Both sides of a second-order energy for a sech-type well on the line

(a) A particle on the line has H = −d²/dx² + V with V = −2 sech²x (ħ²/2m = 1). E₀ is its lowest energy. The ground state has no node, so work among even states. Put y = sech²x ∈ (0, 1], so that y′ = −2y tanh x, tanh²x = 1 − y and V = −2y. Adding εO to V, with O = y³ and small ε > 0, changes E₀ by ε⟨O⟩ − ε²χ to second order. Enclose χ.
(b) As in (a), with V = −(15/4) sech²x (which becomes −15y/4).
(c) As in (a), with V = −6 sech²x (which becomes −6y).

Bounds are rounded outwards (lower ones down, upper ones up). Percentages come from the rounded numbers as printed.

(a) This is the Pöschl–Teller problem, with the state φ = sech x and a gap Δ = 1 above it in its sector. Averaging over the normalized φ², ⟨yⁿ⁺¹⟩/⟨yⁿ⟩ = 2(n + 1)/(2n + 3), so ⟨y³⟩ = 16/35 and ⟨y⁶⟩ = 1024/3003. Then Q = O − ⟨O⟩ = y³ − 16/35 has the variance ⟨256/1225 − 32y³/35 + y⁶⟩ = 256/1225 − 512/1225 + 1024/3003 = 69376/525525, and χ = (Qφ, (H − E₀)⁻¹Qφ) ≤ ⟨Q²⟩/Δ = 69376/525525 < 0.1321.

For any g let J = 2⟨gQ⟩ − ⟨g′²⟩, with g′ = dg/dx, and Rφ = Qφ − (H − E₀)gφ. Then ⟨R⟩ = 0 and χ − J = (Rφ, (H − E₀)⁻¹Rφ), so J ≤ χ ≤ J + ⟨R²⟩/Δ.

Take g = 3y/10, so that R = −16/35 + 12y/5 − 3y² + y³. With ⟨y⟩ = 2/3, ⟨y²⟩ = 8/15, ⟨y⁴⟩ = 128/315 and ⟨y⁵⟩ = 256/693 as well,
  ⟨gQ⟩ = ⟨−24y/175 + 3y⁴/10⟩ = −16/175 + 64/525 = 16/525
  ⟨g′²⟩ = ⟨9y²/25 − 9y³/25⟩ = 24/125 − 144/875 = 24/875
  ⟨R²⟩ = ⟨256/1225 − 384y/175 + 1488y²/175 − 536y³/35 + 69y⁴/5 − 6y⁵ + y⁶⟩ = 256/1225 − 256/175 + 3968/875 − 8576/1225 + 2944/525 − 512/231 + 1024/3003 = 2944/238875
so χ ≥ 32/525 − 24/875 = 88/2625 > 0.0335 and χ ≤ 88/2625 + 2944/238875 < 0.0459.

Take g = 3y/4 − 5y²/16, so that R = −16/35 + 6y − 15y² + 39y³/4. With the same moments,
  ⟨gQ⟩ = ⟨−12y/35 + y²/7 + 3y⁴/4 − 5y⁵/16⟩ = −8/35 + 8/105 + 32/105 − 80/693 = 128/3465
  ⟨g′²⟩ = ⟨9y²/4 − 6y³ + 85y⁴/16 − 25y⁵/16⟩ = 6/5 − 96/35 + 136/63 − 400/693 = 134/3465
  ⟨R²⟩ = ⟨256/1225 − 192y/35 + 348y²/7 − 6612y³/35 + 342y⁴ − 585y⁵/2 + 1521y⁶/16⟩ = 256/1225 − 128/35 + 928/35 − 105792/1225 + 4864/35 − 8320/77 + 2496/77 = 544/13475
so χ ≥ 256/3465 − 134/3465 = 122/3465 > 0.0352 and χ ≤ 122/3465 + 544/13475 = 9166/121275 < 0.0756.

So 0.0352 ≤ χ ≤ 0.0459, a gap of 28% of χ itself. Numerically (uncertified) χ ≈ 0.03832. On the same scale the lower bounds 0.0335 and 0.0352 miss it by 13% and 8.1%, and the upper bounds 0.1321, 0.0459 and 0.0756 by 245%, 20% and 97%.

(b) This is the Pöschl–Teller problem, with the state φ = (sech x)^(3/2) and a gap Δ = 9/4 above it in its sector. Averaging over the normalized φ², ⟨yⁿ⁺¹⟩/⟨yⁿ⟩ = (2n + 3)/(2(n + 2)), so ⟨y³⟩ = 35/64 and ⟨y⁶⟩ = 429/1024. Then Q = O − ⟨O⟩ = y³ − 35/64 has the variance ⟨1225/4096 − 35y³/32 + y⁶⟩ = 1225/4096 − 1225/2048 + 429/1024 = 491/4096, and χ = (Qφ, (H − E₀)⁻¹Qφ) ≤ ⟨Q²⟩/Δ = 491/9216 < 0.05328.

Take g = y/4, so that R = −35/64 + 5y/2 − 3y² + y³. With ⟨y⟩ = 3/4, ⟨y²⟩ = 5/8, ⟨y⁴⟩ = 63/128 and ⟨y⁵⟩ = 231/512 as well,
  ⟨gQ⟩ = ⟨−35y/256 + y⁴/4⟩ = −105/1024 + 63/512 = 21/1024
  ⟨g′²⟩ = ⟨y²/4 − y³/4⟩ = 5/32 − 35/256 = 5/256
  ⟨R²⟩ = ⟨1225/4096 − 175y/64 + 305y²/32 − 515y³/32 + 14y⁴ − 6y⁵ + y⁶⟩ = 1225/4096 − 525/256 + 1525/256 − 18025/2048 + 441/64 − 693/256 + 429/1024 = 27/4096
so χ ≥ 21/512 − 5/256 = 11/512 > 0.02148 and χ ≤ 11/512 + 3/1024 = 25/1024 < 0.02442.

Take g = y/2 − y²/6, so that R = −35/64 + 5y − 32y²/3 + 19y³/3. With the same moments,
  ⟨gQ⟩ = ⟨−35y/128 + 35y²/384 + y⁴/2 − y⁵/6⟩ = −105/512 + 175/3072 + 63/256 − 77/1024 = 35/1536
  ⟨g′²⟩ = ⟨y² − 7y³/3 + 16y⁴/9 − 4y⁵/9⟩ = 5/8 − 245/192 + 7/8 − 77/384 = 3/128
  ⟨R²⟩ = ⟨1225/4096 − 175y/32 + 110y²/3 − 3635y³/32 + 1594y⁴/9 − 1216y⁵/9 + 361y⁶/9⟩ = 1225/4096 − 525/128 + 275/12 − 127225/2048 + 5579/64 − 1463/24 + 51623/3072 = 43/4096
so χ ≥ 35/768 − 3/128 = 17/768 > 0.02213 and χ ≤ 17/768 + 43/9216 = 247/9216 < 0.02681.

So 0.02213 ≤ χ ≤ 0.02442, a gap of 10% of χ itself. Numerically (uncertified) χ ≈ 0.022810. On the same scale the lower bounds 0.02148 and 0.02213 miss it by 5.8% and 3.0%, and the upper bounds 0.05328, 0.02442 and 0.02681 by 134%, 7.1% and 18%.

(c) This is the Pöschl–Teller problem, with the state φ = sech²x and a gap Δ = 4 above it in its sector. Averaging over the normalized φ², ⟨yⁿ⁺¹⟩/⟨yⁿ⟩ = 2(n + 2)/(2n + 5), so ⟨y³⟩ = 64/105 and ⟨y⁶⟩ = 1024/2145. Then Q = O − ⟨O⟩ = y³ − 64/105 has the variance ⟨4096/11025 − 128y³/105 + y⁶⟩ = 4096/11025 − 8192/11025 + 1024/2145 = 166912/1576575, and χ = (Qφ, (H − E₀)⁻¹Qφ) ≤ ⟨Q²⟩/Δ = 41728/1576575 < 0.02647.

Take g = y/4, so that R = −64/105 + 3y − 7y²/2 + y³. With ⟨y⟩ = 4/5, ⟨y²⟩ = 24/35, ⟨y⁴⟩ = 128/231 and ⟨y⁵⟩ = 512/1001 as well,
  ⟨gQ⟩ = ⟨−16y/105 + y⁴/4⟩ = −64/525 + 32/231 = 32/1925
  ⟨g′²⟩ = ⟨y²/4 − y³/4⟩ = 6/35 − 16/105 = 2/105
  ⟨R²⟩ = ⟨4096/11025 − 128y/35 + 199y²/15 − 2333y³/105 + 73y⁴/4 − 7y⁵ + y⁶⟩ = 4096/11025 − 512/175 + 1592/175 − 149312/11025 + 2336/231 − 512/143 + 1024/2145 = 104/11025
so χ ≥ 64/1925 − 2/105 = 82/5775 > 0.01419 and χ ≤ 82/5775 + 26/11025 = 2008/121275 < 0.01656.

Take g = 3y/8 − 7y²/64, so that R = −64/105 + 9y/2 − 35y²/4 + 79y³/16. With the same moments,
  ⟨gQ⟩ = ⟨−8y/35 + y²/15 + 3y⁴/8 − 7y⁵/64⟩ = −32/175 + 8/175 + 16/77 − 8/143 = 368/25025
  ⟨g′²⟩ = ⟨9y²/16 − 39y³/32 + 217y⁴/256 − 49y⁵/256⟩ = 27/70 − 26/35 + 31/66 − 14/143 = 4/273
  ⟨R²⟩ = ⟨4096/11025 − 192y/35 + 371y²/12 − 35603y³/420 + 121y⁴ − 2765y⁵/32 + 6241y⁶/256⟩ = 4096/11025 − 768/175 + 106/5 − 569648/11025 + 1408/21 − 6320/143 + 24964/2145 = 514/121275
so χ ≥ 736/25025 − 4/273 = 1108/75075 > 0.01475 and χ ≤ 1108/75075 + 257/242550 < 0.01582.

So 0.01475 ≤ χ ≤ 0.01582, a gap of 7.2% of χ itself. Numerically (uncertified) χ ≈ 0.014965. On the same scale the lower bounds 0.01419 and 0.01475 miss it by 5.2% and 1.4%, and the upper bounds 0.02647, 0.01656 and 0.01582 by 77%, 11% and 5.7%.